A ground-state bootstrap for a spin-½ chain with ZIZ, XX and Z terms

Each site n ∈ ℤ has a spin ½, with Pauli matrices Xₙ, Yₙ, Zₙ, and

H = Σₙ [ZₙZₙ₊₂ + XₙXₙ₊₁ + 0.5 Zₙ].

Without a trial state, bound ⟨XₙXₙ₊₁⟩ and the energy per site, e, in every translation-invariant ground state.

Bounds are rounded outwards (lower ones down, upper ones up). Widths and percentages come from the printed bounds.

A ground state is stationary and no local operator A can lower its energy, so ⟨[H, A]⟩ = 0 and ⟨A†[H, A]⟩ ≥ 0. Here

[H, Xₙ] = 2i(0.5Yₙ + Zₙ₋₂Yₙ + YₙZₙ₊₂),
[H, Yₙ] = 2i(−0.5Xₙ + Xₙ₋₁Zₙ + ZₙXₙ₊₁ − Zₙ₋₂Xₙ − XₙZₙ₊₂),
[H, Zₙ] = 2i(−Xₙ₋₁Yₙ − YₙXₙ₊₁).

A semidefinite program over locally translation-invariant density matrices on four spins gives only ⟨XₙXₙ₊₁⟩ ≥ −1. Each line adds one equation, or the real part of one inequality, rescaled and with its strings translated to the origin. It was picked for its gain and brevity, from up to 12 violated ones tried at that step. Its value at the previous optimum and the program's new bound follow. Any last steps that gained almost nothing are left out.
- A = X₁Y₂: ⟨2Z₁ − X₁X₂ + Y₁Y₂ + 2X₁Z₂X₃ + 2Y₁Y₂Z₃ − 2Z₁X₂X₃ − 2X₁X₂Z₄ + 2Z₁Y₃Y₄⟩ = 0 (was 1.00), and now ⟨XₙXₙ₊₁⟩ ≥ −0.994.

Starting afresh from ⟨XₙXₙ₊₁⟩ ≤ 1:
- A = 3Z₁ + iY₁X₂: ⟨Z₁ + 20X₁X₂ + 6X₁X₃ + 4Z₁Z₃⟩ ≤ −6 (was 26.00), and now ⟨XₙXₙ₊₁⟩ ≤ 0.113.
- A = Y₁Y₂ + 3Z₁Z₂: ⟨Z₁ + 20X₁X₂ − 12X₁X₃ + 4Z₁Z₃⟩ ≤ 0 (was 7.81), and now ⟨XₙXₙ₊₁⟩ ≤ 0.001.

Starting afresh from e ≤ 1.651:
- A = X₁ + X₁Z₂ − iY₁Z₂: ⟨13Z₁ + 8X₁X₂ + 6Z₁Z₂ + 12Z₁Z₃ + 4Z₁Z₄ + 4Z₁X₂X₃ + 4Z₁Z₂Z₃ + 4Z₁Z₃Z₄⟩ ≤ −2 (was 38.73), and now e ≤ 0.713.
- A = Z₁ − iX₁Y₂ + 2iY₁X₂: ⟨Z₁ + 12X₁X₂ + 4Y₁Y₂ − 10Z₁Z₂ + 4X₁X₃ + 20Z₁Z₃ − 8Z₁Z₄⟩ ≤ −4 (was 29.08), and now e ≤ 0.367.
- A = 2Y₁ + iX₁Z₂ − 2Y₁Z₂: ⟨3Z₁ − 36X₁X₂ + 8Y₁Y₂ − 36Z₁Z₃ − 8Z₁Z₄ + 16X₁X₂Z₃ + 8Z₁X₂X₃ + 16Z₁Z₂Z₃ + 16Z₁Z₃Z₄⟩ ≥ −4 (was −62.79), and now e ≤ 0.066.

The state may be averaged over complex conjugation and over the Pauli strings that commute with H, which settles many equations. With the remaining ones that fit the window (for single strings A within it), and the inequalities of all A on k adjacent spins, the bounds are as follows. Widths are those of e, relative to the estimate |e| ≈ 1.17295 from the trial state below.

spins | k | equations | ⟨XₙXₙ₊₁⟩ | e | width / |e| | time
3 | 1 | 0 | −0.999 to 0.001 | −1.430 to −0.062 | 117% | 0.08 s
4 | 2 | 2 | −0.992 to −0.056 | −1.423 to −0.385 | 88% | 0.1 s
5 | 3 | 12 | −0.917 to −0.208 | −1.240 to −0.645 | 51% | 0.7 s
6 | 3 | 56 | −0.914 to −0.225 | −1.2254 to −0.646 | 49% | 8 s

A matrix-product state of bond dimension 32 has ⟨XₙXₙ₊₁⟩ = −0.7720 and proves e ≤ −1.17295. On six spins:

conditions | ⟨XₙXₙ₊₁⟩
equations only | −0.924 to 0.784
equations, k = 1 | −0.924 to 0.001
equations, k = 2 | −0.924 to −0.064
equations, k = 3 | −0.914 to −0.225
e ≤ −1.17295 only | −0.913 to −0.291
equations, k = 3, e ≤ −1.17295 | −0.856 to −0.352

On six spins positivity alone gives e ≥ −1.2292, and commutators raise that to −1.2254, closing about 7% of its gap to −1.17295. Without a trial state, the best bounds are −0.914 ≤ ⟨XₙXₙ₊₁⟩ ≤ −0.225 and −1.2254 ≤ e ≤ −0.646. They come from the first table's row for six spins. The programs' certificates are not printed.